Ising model on the strained honeycomb lattice, with J₁, J₂, J₃, J₄, J₄′ and h

The infinite strained honeycomb lattice has sites (0,0), (0,2), repeated with periods (1,3) and (−1,3), with metric R² = 4x² + y². Each site has a spin σ = ±1, and H = Σ J σᵢσⱼ − Σ h σᵢ, counting each pair once, with couplings labelled by symmetry class.

class | R² | example | pairs per site
1 | 4 | (0,0) to (0,2) | 1/2
2 | 5 | (1,−1) to (0,0) | 1
3 | 13 | (0,0) to (1,3) | 2
4 | 16 | (0,0) to (2,0) | 1
4′ | 16 | (0,−4) to (0,0) | 1/2

Bound the ground-state energy per site, E₀, for (J₁, J₂, J₃, J₄, J₄′, h) = (3, −1, 1, 2, 1, 10), (−5, 3, 1, 2, 4, 16), (3, 3, 1, 1, 1, 7), (6, 3, 1, 1, 1, 1), (8, 7, 2, 1, 1, 12) and (20, 17, 2, 4, −1, 40).

With spatial averages M = ⟨σ⟩ and C = ⟨σᵢσⱼ⟩, the energy per site is E = (1/2)J₁C₁ + J₂C₂ + 2J₃C₃ + J₄C₄ + (1/2)J₄′C₄′ − hM. An inequality that holds in every state of a small cluster can be averaged over all the cluster's symmetry images. That makes it a linear constraint on these moments in any configuration, periodic or not. Below, a, b, c, … are the values on a cluster's sites, in order, and brackets give the classes of their pairs. Each step adds a constraint that the last optimum violates, and minimizes E again. The steps were picked from a wider search, with the final certificate known.

For (3, −1, 1, 2, 1, 10), E = −10M + (3/2)C₁ − C₂ + 2C₃ + 2C₄ + (1/2)C₄′. Term by term, E ≥ −17 at the moments (M, C₁, C₂, C₃, C₄, C₄′) = (1, −1, 1, −1, −1, −1).
On the pair a (0,0), b (2,0) [in class 4], L₁ = ⟨(1−a)(1−b)⟩ = 1 − 2M + C₄ ≥ 0. It was −2 at the last optimum; now linear programming gives E ≥ −13 at (1, −1, 1, −1, 1, −1).
On (0,0), (1,3) [in class 3], L₂ = ⟨(1−a)(1−b)⟩ = 1 − 2M + C₃ ≥ 0. It was −2; now E ≥ −9 at (1, −1, 1, 1, 1, −1).
On (0,0), (0,2) [in class 1], L₃ = ⟨(1−a)(1−b)⟩ = 1 − 2M + C₁ ≥ 0. It was −2; now E ≥ −7 at (0, −1, 1, −1, −1, −1).
On the triangle a (1,−1), b (0,0), c (2,0) [ab, ac in class 2; bc in 4], ⟨(b+c−a)²⟩ = 3 − 4C₂ + 2C₄ ≥ 1, as the sum is odd, so L₄ = 1 − 2C₂ + C₄ ≥ 0. It was −2; now E ≥ −6 at (1, 1, 1, 1, 1, −1).
On (0,−4), (0,0) [in class 4′], L₅ = ⟨(1−a)(1−b)⟩ = 1 − 2M + C₄′ ≥ 0. It was −2, but (0, −1, 0, −1, −1, −1) still reaches −6.
On (0,0), (2,0), (1,3) [ac, bc in 3; ab in 4], (a+b+c)² ≥ 1 gives L₆ = 1 + 2C₃ + C₄ ≥ 0. It was −2; now E ≥ −17/3 at (1/3, −1/3, 1/3, −1/3, −1/3, −1/3).
The certificate is E + 17/3 = (4/3)L₁ + (5/3)L₂ + (3/2)L₃ + (1/2)L₄ + (1/2)L₅ + (1/6)L₆, in which no term is negative. From above, a search of periodic cells suggests σ = −1 only where x − y ≡ 0 mod 3 (6-site cell). Per cell 2 of 3, 2 of 6, 8 of 12, 4 of 6 and 2 of 3 pairs are antiparallel, which matches the optimum, so E₀ = −17/3.
Relative to the ordering energy (a uniformly random configuration’s energy minus this one’s), 17/3, the gap went 200%, 129%, 59%, 24%, 5.9%, 5.9%, 0, and dropping one constraint reopens it to 41% (L₁), 59% (L₂), 41% (L₃), 12% (L₄), 5.9% (L₅) or 5.9% (L₆). For general couplings the multipliers are (2J₂ + 4J₄ + h − J₁ − 4J₃ − J₄′)/6 on L₁, (2J₃ + h − J₁ − J₂ − 2J₄ − J₄′)/3 on L₂, J₁/2 on L₃, −J₂/2 on L₄, J₄′/2 on L₅ and (J₁ + J₂ + 4J₃ + 2J₄ + J₄′ − h)/6 on L₆. Varying J₂ alone, the proof holds for −2 ≤ J₂ ≤ 0. Below −2 the structure is beaten by σ = +1 everywhere, with moments (1, 1, 1, 1, 1, 1).

For (−5, 3, 1, 2, 4, 16), E = −16M − (5/2)C₁ + 3C₂ + 2C₃ + 2C₄ + 2C₄′. With L₁ to L₆, E ≥ −31/2 at (1, 1, −1, 1, 1, 1).
On (1,−1), (0,0) [in class 2], L₇ = ⟨(1−a)(1−b)⟩ = 1 − 2M + C₂ ≥ 0. It was −2; now E ≥ −65/6 at (1/3, 1, −1/3, −1/3, −1/3, −1/3).
On a (1,−1), b (0,0), c (2,0), d (1,3) [ab, ac in 2; bd, cd in 3; bc in 4; ad in 4′], ⟨(a+b+c+d−1)²⟩ = 5 − 8M + 4C₂ + 4C₃ + 2C₄ + 2C₄′ ≥ 1, so L₈ = 2 − 4M + 2C₂ + 2C₃ + C₄ + C₄′ ≥ 0. It was −4/3; now E ≥ −21/2 at (1/2, 1, 0, 0, 0, 0).
The certificate is E + 21/2 = (7/4)L₁ + (3/2)L₂ + (7/4)L₅ + (5/2)L₇ + (1/4)L₈ + (5/2)(1 − C₁). Take σ = −1 only at (0,0), (0,2), with periods (2,6), (−2,6) (8-site cell). Per cell 0 of 4, 4 of 8, 8 of 16, 4 of 8 and 2 of 4 pairs are antiparallel, which matches the optimum, so E₀ = −21/2.
Relative to the ordering energy, 21/2, the gap went 48%, 3.2%, 0, and dropping one constraint reopens it to 13% (L₁), 29% (L₂), 29% (L₅), 48% (L₇) or 3.2% (L₈). The simpler choice of σ = +1 everywhere has moments (1, 1, 1, 1, 1, 1), so the certificate's nonzero term is L₈ = 4, and it lies (1/4)·4 = 1 above the lower bound.

For (3, 3, 1, 1, 1, 7), E = −7M + (3/2)C₁ + 3C₂ + 2C₃ + C₄ + (1/2)C₄′. With L₁ to L₈, E ≥ −5 at (0, −1, −1, −1, 1, 1).
On a (−1,−1), b (1,−1), c (0,0), d (0,2) [cd in 1; ac, bc in 2; ad, bd in 3; ab in 4], ⟨(a+b+c+d−1)²⟩ = 5 − 8M + 2C₁ + 4C₂ + 4C₃ + 2C₄ ≥ 1, so L₉ = 2 − 4M + C₁ + 2C₂ + 2C₃ + C₄ ≥ 0. It was −2; now E ≥ −4 at (0, −1, −1, 0, 1, −1).
On (1,−1), (0,0), (1,3) [ab in 2; bc in 3; ac in 4′], (a+b+c)² ≥ 1 gives L₁₀ = 1 + C₂ + C₃ + C₄′ ≥ 0. It was −1, but (0, −1, −1, 1, −1, −1) still reaches −4.
On the sites of L₄, (a+b+c)² ≥ 1 gives L₁₁ = 1 + 2C₂ + C₄ ≥ 0. It was −2; now E ≥ −19/5 at (1/5, −3/5, −3/5, 1/5, 1/5, −3/5).
On a (1,−1), b (0,0), c (0,2), d (1,3) [bc in 1; ab, cd in 2; ac, bd in 3; ad in 4′], ⟨(a+b+c+d−1)²⟩ = 5 − 8M + 2C₁ + 4C₂ + 4C₃ + 2C₄′ ≥ 1, so L₁₂ = 2 − 4M + C₁ + 2C₂ + 2C₃ + C₄′ ≥ 0. It was −4/5; now E ≥ −11/3 at (1/3, −1/3, −1/3, 1/3, −1/3, −1/3).
The certificate is E + 11/3 = (5/6)L₃ + (2/3)L₇ + (1/3)L₈ + (1/2)L₉ + (1/6)L₁₁ + (1/6)L₁₂. Take σ = −1 only where 3x − y ≡ 0, 1 mod 9 (6-site cell). Per cell 2 of 3, 4 of 6, 4 of 12, 4 of 6 and 2 of 3 pairs are antiparallel, which matches the optimum, so E₀ = −11/3.
Relative to the ordering energy, 11/3, the gap went 36%, 9.1%, 9.1%, 3.6%, 0, and dropping one constraint reopens it to 9.1% (L₃), 36% (L₇), 18% (L₉), 9.1% (L₁₁) or 3.6% (L₁₂). Dropping just L₈ costs nothing. As C₄′ = −1/3 + (2/3)L₃ − (2/3)L₇ + (2/3)L₈ − L₉ + (1/3)L₁₁ + (1/3)L₁₂, any configuration within ε of E₀ has −1/3 − 2ε ≤ C₄′ ≤ −1/3 + 2ε.

For (6, 3, 1, 1, 1, 1), E = −M + 3C₁ + 3C₂ + 2C₃ + C₄ + (1/2)C₄′. With L₁ to L₁₂, E ≥ −6 at (−1/2, −1, −1, −1, 1, 1).
On (1,−1), (0,0), (0,2) [bc in 1; ab in 2; ac in 3], (a+b+c)² ≥ 1 gives L₁₃ = 1 + C₁ + C₂ + C₃ ≥ 0. It was −2; now E ≥ −9/2 at (0, −1, 0, 0, −1, −1).
The certificate is E + 9/2 = (1/8)L₆ + (1/4)L₈ + (1/4)L₁₀ + (5/8)L₁₁ + L₁₃ + 2(1 + C₁). Take σ = −1 only where 3x + 2y ≡ 0, 1, 3, 10 mod 12 (8-site cell). Per cell 4 of 4, 4 of 8, 8 of 16, 8 of 8 and 4 of 4 pairs are antiparallel, which matches the optimum, so E₀ = −9/2.
Relative to the ordering energy, 9/2, the gap went 33%, 0, and dropping one constraint reopens it to 22% (L₁₁) or 33% (L₁₃). Dropping just L₆, L₈ or L₁₀ costs nothing. For general couplings the multipliers are (4J₃ + 4J₄ − 2J₂ − h)/8 on L₆, h/4 on L₈, (2J₄′ − h)/4 on L₁₀, (2J₂ − 4J₃ + 4J₄ − h)/8 on L₁₁, (J₂ + 2J₃ − 2J₄ − J₄′)/2 on L₁₃ and (J₁ − J₂ − 2J₃ + 2J₄ + J₄′)/2 on (1 + C₁). Varying J₂ alone, the proof holds for 1 ≤ J₂ ≤ 7/2.

For (8, 7, 2, 1, 1, 12), E = −12M + 4C₁ + 7C₂ + 4C₃ + C₄ + (1/2)C₄′. With L₁ to L₁₃, E ≥ −79/10 at (1/5, −3/5, −3/5, 1/5, 1/5, 1/5).
On a (0,−4), b (2,−4), c (1,−3), d (1,−1), e (0,0), f (2,0), g (0,2), k (2,2), l (1,3), add these lines, whose means follow the arrows:
  −(a + b + e + f + g + k) − 2(c + d) → −10M
  4cd → 4C₁
  2(ac + bc + de + df + gl + kl) → 12C₂
  ad + bd + ce + cf − (dg + dk + el + fl) → 0, in class 3
  ab + ef + gk → 3C₄
  −4dl → −4C₄′
  ag + bk − 2cl → 0, in a further class 8, with R² = 36
Over 2⁹ states the least sum is −11, so L₁₄ = 11 − 10M + 4C₁ + 12C₂ + 3C₄ − 4C₄′ ≥ 0. It was −4/5; now E ≥ −31/4 at (1/4, −1/2, −1/2, 0, 1/2, 1/2).
The certificate is E + 31/4 = (15/16)L₃ + (3/4)L₇ + (7/16)L₉ + (5/4)L₁₂ + (5/8)L₁₃ + (3/16)L₁₄. Take σ = −1 only where 6x + y ≡ 0, 3, 11, 14, 15, 23 mod 24 (16-site cell). Per cell 6 of 8, 12 of 16, 16 of 32, 4 of 16 and 2 of 8 pairs are antiparallel, which matches the optimum, so E₀ = −31/4.
Relative to the ordering energy, 31/4, the gap went 1.9%, 0, and dropping one constraint reopens it to 9.7% (L₃), 1.1% (L₇), 4.0% (L₉), 7.1% (L₁₂), 3.2% (L₁₃) or 1.9% (L₁₄). For general couplings the multipliers are (5J₁ − 6J₂ − 8J₃ − 2J₄ − J₄′ + 3h)/16 on L₃, (16J₃ + 3h − 3J₁ − 2J₂ − 18J₄ − 9J₄′)/4 on L₇, (24J₃ + 3h − 3J₁ − 6J₂ − 2J₄ − 9J₄′)/16 on L₉, (J₁ + 2J₂ − 8J₃ + 6J₄ + 5J₄′ − h)/4 on L₁₂, (24J₃ + h − J₁ − 2J₂ − 22J₄ − 11J₄′)/8 on L₁₃ and (J₁ + 2J₂ − 8J₃ + 6J₄ + 3J₄′ − h)/16 on L₁₄. Varying J₂ alone, the proof holds for 11/2 ≤ J₂ ≤ 49/6. Below 11/2 the structure is beaten by σ = −1 only where y ≡ 0, 5 mod 9 (6-site cell), with moments (1/3, −1/3, −1/3, −1/3, 1, 1).

For (20, 17, 2, 4, −1, 40), E = −40M + 10C₁ + 17C₂ + 4C₃ + 4C₄ − (1/2)C₄′. With L₁ to L₁₄, E ≥ −587/26 at (3/13, −7/13, −7/13, 3/13, 1/13, 1/13).
On the sites of L₁₄, add:
  l − (g + k) − 2(a + b) − 3(e + f) − 4c − 5d → −20M
  4cd + eg + fk → 6C₁
  4(de + df) + 2(ac + bc) + gl + kl → 14C₂
  2(ce + cf) + ad + bd − (el + fl) → 4C₃
  2ef + ab → 3C₄
  ae + bf − 3dl → −C₄′
  ag + bk − 2cl → 0, in class 8
Over 2⁹ states the least sum is −14, so L₁₅ = 14 − 20M + 6C₁ + 14C₂ + 4C₃ + 3C₄ − C₄′ ≥ 0. It was −4/13; now E ≥ −857/38 at (5/19, −9/19, −9/19, 5/19, −1/19, 3/19).
On the sites of L₈, ⟨(a+b+c−d−1)²⟩ = 5 − 4M + 4C₂ − 4C₃ + 2C₄ − 2C₄′ ≥ 1, so L₁₆ = 2 − 2M + 2C₂ − 2C₃ + C₄ − C₄′ ≥ 0. It was −4/19; now E ≥ −45/2 at (1/4, −1/2, −1/2, 1/4, 0, 0).
The certificate is E + 45/2 = (27/4)L₃ + 7L₇ + (7/4)L₉ + (5/4)L₁₁ + (1/4)L₁₅ + (1/4)L₁₆. Take σ = −1 only where 3x − 7y ≡ 0, 6, 22, 28, 30, 46 mod 48 (16-site cell). Per cell 6 of 8, 12 of 16, 12 of 32, 8 of 16 and 4 of 8 pairs are antiparallel, which matches the optimum, so E₀ = −45/2.
Relative to the ordering energy, 45/2, the gap went 0.34%, 0.23%, 0, and dropping one constraint reopens it to 28% (L₃), 9.4% (L₇), 3.6% (L₉), 0.34% (L₁₅) or 0.23% (L₁₆). Dropping just L₁₁ costs nothing. The simpler choice of σ = −1 only where 3x − y ≡ 0, 1 mod 9 (6-site cell) has moments (1/3, −1/3, −1/3, 1/3, −1/3, −1/3), so the certificate's nonzero term is L₁₅ = 4/3, and it lies (1/4)·(4/3) = 1/3 above the lower bound.

The searches whose results were kept took 0.9 s.